He⁺ beside a point charge of −1 at a separation of 8, lowest π state: a moment bootstrap for the energy, and which identities to add

An electron moves around two fixed point charges on the z axis: A, of charge 2, at z = −4, and B, of charge −1, at z = 4. Its distances are a from A and b from B. E is the lowest level with angular momentum 1 about the z axis. In atomic units, without the constant Coulomb energy between A and B,
  H = −∇²/2 + V, with V = 1/b − 2/a.
A large variational calculation gives E ≈ −0.378937 (computed), and the continuum for this symmetry starts at 0. The task is to prove a lower bound without a basis set.

The configurations are |a − b| ≤ 8 ≤ a + b. Let c = (a² + b² − 64)/(2ab), the cosine of the angle between the directions to A and B. The lowest state is unique and has no nodes beyond those that its symmetry forces, so it is χ times a function of a and b, where χ = x + iy. As ∇²χ = 0, ∇²(χf) = χΔf, where Δf = ∇²f + 2∇χ·∇f/χ. Then
  |∇a|² = 1, |∇b|² = 1, ∇a·∇b = c, Δa = 4/a, Δb = 4/b.

Let ψ be the lowest state, ⟨X⟩ the mean of X with weight |ψ|², and g = ∇ ln(ψ/χ). For any function f, ⟨f(H − E)⟩ = 0, which after integrating by parts reads
  ⟨f|g|²/2 + f(V − E) − Δf/4⟩ = 0.
For any vector field Y, integrating by parts gives
  ⟨Y·g + div Y/2⟩ = 0,
where div includes the weight |χ|², so that div(h∇v) = ∇h·∇v + hΔv. Here Y and ∇f must stay bounded near the charges, have no jumps, and grow at most like a power, so that no boundary term is left. The bootstrap keeps a few of these identities, forgets that they come from a wave function, and allows any probability distribution of the configuration and of g that satisfies them. The bound is the lowest energy of any allowed distribution. An identity that this distribution already satisfies can't improve it alone. One that it violates may not either, if other distributions tie with it. To prove a bound, add the identities with multipliers, so that f and Y become sums. Completing the square in g gives
  ⟨f(V − E) − Δf/4 + div Y/2 − |Y|²/(2f)⟩ ≤ 0, provided that f ≥ 0.
So if the function in these brackets is nowhere negative with E₀ in place of E, then (E − E₀)⟨f⟩ ≥ 0, and E ≥ E₀. “Proved” means that this was verified rigorously for all configurations by Bernstein subdivision. Proved bounds are rounded down, and the gaps and their percentages come from the bounds and E as printed. Limits are for ε → 0⁺, and a vanishing probability can still add to a mean that is large there. The distributions are rounded, so they meet even the kept identities only to within about 3% of their terms.

Each round scans a list of 28 simple identities for single additions, taking each f with its matching Y. It also looks for groups, by adding all the identities up to some degree and, if they gain, dropping the least useful in turn. It sets aside additions that gain too little, are numerically doubtful, or would bring more than 6 new identities or 17 in all. Of the rest it keeps the one with the largest estimate of ln(old gap/new gap)/(n + 1), even if another has a better bound. Here n is the number of identities added, and the gap is to the computed E. Any other additions shown are picked afterwards, and only if their bounds are worse and don't nearly tie. The tests on the distributions also come afterwards, and play no part in the choice.

Start with (1), (2) and (3):
  (1) f = 1: ⟨|g|²⟩/2 + ⟨1/b⟩ − 2⟨1/a⟩ − E = 0.
  (2) Y = ∇a: ⟨∇a·g⟩ + 2⟨1/a⟩ = 0.
  (3) Y = ∇b: ⟨∇b·g⟩ + 2⟨1/b⟩ = 0.
With f = 1 and Y = 1.01∇a − 0.07∇b, E ≥ −0.442 is proved, which leaves a gap of 0.063 to the computed E.
The allowed distribution with the lowest energy is about this one (computed), which no wave function has:
  probability 0.59 at a = 1/ε, b = 1/ε + 8 (far away, on the axis, on the side of A), with g = −1.01∇a + 0.07∇b
  probability 0.41 at a = 0.825, b = 7.175 (between A and B, on the side of A), with g = −1.01∇a + 0.07∇b

Round 1. Some of the candidate identities, tested on this distribution with E = −0.442:
  (4) f = ab: ⟨ab|g|²⟩/2 − ⟨a/b⟩ − ⟨b/a⟩ + ⟨a⟩ − 2⟨b⟩ − ⟨c⟩/2 − E⟨ab⟩ = 0.
    Here the left side tends to +∞.
  (5) Y = ab∇a: ⟨ab∇a·g⟩ + 5⟨b⟩/2 + ⟨ac⟩/2 = 0.
    Here the left side tends to −∞.
  (6) Y = ab∇b: ⟨ab∇b·g⟩ + 5⟨a⟩/2 + ⟨bc⟩/2 = 0.
    Here the left side tends to −∞.
  (7) f = b: ⟨b|g|²⟩/2 − ⟨1/b⟩ + 1 − 2⟨b/a⟩ − E⟨b⟩ = 0.
    Here the left side tends to +∞.
Adding identities to those kept so far would give (computed):
  (4), (5) and (6): E ≥ −0.382
  (7): E ≥ −0.381
Keep (7). With f = 1 + 0.015b and Y = 1.124∇a − 0.032∇b, E ≥ −0.38084 is proved, which leaves a gap of 0.0019.
The allowed distribution with the lowest energy is about this one (computed), which no wave function has:
  probability 0.901 at a = 2.21, b = 8.64 (on the side of A), with g = −0.995∇a + 0.028∇b
  probability 0.099 at a = 1.15, b = 6.85 (between A and B, on the side of A), with g = −1.02∇a + 0.029∇b

Round 2. Some of the candidate identities, tested on this distribution with E = −0.38084:
  (8) Y = b∇b: ⟨b∇b·g⟩ + 5/2 = 0.
    Here the left side is −2.22 + 2.50 ≈ 0.28.
  (9) Y = a∇a: ⟨a∇a·g⟩ + 5/2 = 0.
    Here the left side is −2.08 + 2.50 ≈ 0.42.
Adding identities to those kept so far would give (computed):
  (8): E ≥ −0.38070
  (9): E ≥ −0.38020
Keep (9). With f = 1 + 0.016b and Y = (1.1289 + 0.0018a)∇a − 0.0325∇b, E ≥ −0.38022 is proved, which leaves a gap of 0.0013.
The allowed distribution with the lowest energy is about this one (computed), which no wave function has:
  probability 0.68 at a = 3.16, b = 8.5 (on the side of A), with g = −0.999∇a + 0.029∇b
  probability 0.18 at a = 1.3, b = 9.3 (on the axis, on the side of A), with g = −0.985∇a + 0.028∇b
  probability 0.14 at a = 0.95, b = 7.05 (between A and B, on the side of A), with g = −1.02∇a + 0.029∇b

Round 3. Some of the candidate identities, tested on this distribution with E = −0.38022:
  (8) as above.
    Here the left side is −2.36 + 2.50 ≈ 0.14.
  (10) Y = a∇b: ⟨a∇b·g⟩ + 2⟨a/b⟩ + ⟨c⟩/2 = 0.
    Here the left side is −0.751 + 0.594 + 0.135 ≈ −0.022.
  (11) f = b²: ⟨b²|g|²⟩/2 − 5/2 − 2⟨b²/a⟩ + ⟨b⟩ − E⟨b²⟩ = 0.
    Here the left side is 35.0 − 2.5 − 69.7 + 8.4 + 27.2 ≈ −1.6.
  (12) Y = b²∇a: ⟨b²∇a·g⟩ + 2⟨b²/a⟩ + ⟨bc⟩ = 0.
    Here the left side is −70.8 + 69.7 + 2.6 ≈ 1.5.
  (13) Y = b²∇b: ⟨b²∇b·g⟩ + 3⟨b⟩ = 0.
    Here the left side is −22.8 + 25.3 ≈ 2.5.
  (14) Y = b∇a: ⟨b∇a·g⟩ + 2⟨b/a⟩ + ⟨c⟩/2 = 0.
    Here the left side is −8.35 + 8.31 + 0.14 ≈ 0.10.
  (4) as above.
    Here the left side is 10.5 − 0.3 − 4.2 + 2.5 − 16.9 − 0.1 + 8.1 ≈ −0.4.
  (5) as above.
    Here the left side is −21.1 + 21.1 + 0.4 ≈ 0.4.
Adding identities to those kept so far would give (computed):
  (8): no gain (meaning under about 1% of what is left to gain)
  (10): E ≥ −0.38018
  (11), (12) and (13): no gain
  (4), (5), (10), (11), (12) and (14): E ≥ −0.37957
Keep (4), (5), (10), (11), (12) and (14). Leaving one of them out would give, for example (computed):
  (4), (10), (11), (12) and (14) alone: E ≥ −0.37964
  (5), (10), (11), (12) and (14) alone: E ≥ −0.37978
With f = 1 + 0.0645b + 0.0022ab − 0.0022b² and Y = (1.2017 + 0.0128a + 0.03b + 0.0009ab − 0.0009b²)∇a + (−0.02774 − 0.004a)∇b, E ≥ −0.37959 is proved, which leaves a gap of 0.00065.
The allowed distribution with the lowest energy is left out, because once rounded it would make an addition that gains look useless.

Round 4. Some of the candidate identities:
  (15) f = b³: ⟨b³|g|²⟩/2 − 9⟨b⟩/2 − 2⟨b³/a⟩ + ⟨b²⟩ − E⟨b³⟩ = 0.
  (16) Y = b³∇a: ⟨b³∇a·g⟩ + 2⟨b³/a⟩ + 3⟨b²c⟩/2 = 0.
  (17) Y = b³∇b: ⟨b³∇b·g⟩ + 7⟨b²⟩/2 = 0.
  (18) Y = a²∇a: ⟨a²∇a·g⟩ + 3⟨a⟩ = 0.
  (19) f = a: ⟨a|g|²⟩/2 − ⟨1/a⟩ − 2 + ⟨a/b⟩ − E⟨a⟩ = 0.
  (20) Y = a²∇b: ⟨a²∇b·g⟩ + 2⟨a²/b⟩ + ⟨ac⟩ = 0.
Adding identities to those kept so far would give (computed):
  (8): E ≥ −0.37954
  (15), (16) and (17): E ≥ −0.37905
  (18): E ≥ −0.37956
  (19): E ≥ −0.37956
  (20): no gain
Keep (15), (16) and (17). With f = 1 + 0.08032b + 0.00004ab − 0.0063b² + 0.00015b³ and Y = (1.376145 + 0.005089a − 0.0045b − 0.0003ab − 0.0003b² − 0.000009b³)∇a + (−0.0451 − 0.00011a + 0.000002b³)∇b, E ≥ −0.379052 is proved, which leaves a gap of 0.00012.
The allowed distribution with the lowest energy is about this one (computed), which no wave function has:
  probability 0.441 at a = 1.6, b = 8.2 (on the side of A), with g = −∇a + 0.034∇b
  probability 0.19 at a = 3.2, b = 7.9 (on the side of A), with g = −1.01∇a + 0.034∇b
  probability 0.18 at a = 3.62, b = 10.52 (on the side of A), with g = −0.976∇a + 0.033∇b
  probability 0.086 at a = 4, b = 8 (on the side of A), with g = −1.01∇a + 0.034∇b
  probability 0.057 at a = 2.05, b = 5.95 (between A and B, on the side of A), with g = −1.04∇a + 0.035∇b
  probability 0.03 at a = 3.3, b = 11.3 (on the axis, on the side of A), with g = −0.969∇a + 0.032∇b
  probability 0.016 at a = 0.3, b = 8.3 (on the axis, on the side of A), with g = −0.996∇a + 0.033∇b

Round 5. Some of the candidate identities, tested on this distribution with E = −0.379052:
  (21) f = a²: ⟨a²|g|²⟩/2 − 5/2 + ⟨a²/b⟩ − 2⟨a⟩ − E⟨a²⟩ = 0.
    Here the left side is 3.58 − 2.50 + 0.85 − 5.06 + 2.80 ≈ −0.33.
  (18) as above.
    Here the left side is −7.26 + 7.59 ≈ 0.33.
  (20) as above.
    Here the left side is −2.56 + 1.70 + 0.84 ≈ −0.02.
  (8) as above.
    Here the left side is −2.50 + 2.50 ≈ 0.00.
Adding identities to those kept so far would give (computed):
  (20): no gain
  (8): no gain
  (18), (20) and (21): E ≥ −0.378978
Keep (18), (20) and (21). Leaving one of them out would give, for example (computed):
  (18) and (21) alone: E ≥ −0.378983
  (20) and (21) alone: E ≥ −0.378987
With f = 1 + 0.070242b − 0.00253a² + 0.00225ab − 0.00641b² + 0.000156b³ and Y = (1.239336 + 0.000561a + 0.0136b − 0.002a² + 0.0019ab − 0.002b² + 0.00004b³)∇a + (−0.030933 − 0.0077a − 0.00013a² + 0.000003b³)∇b, E ≥ −0.37898 is proved, which leaves a gap of 0.000043.

With 17 identities, the gap is 0.068% of the first one, and 0.011% of the binding energy.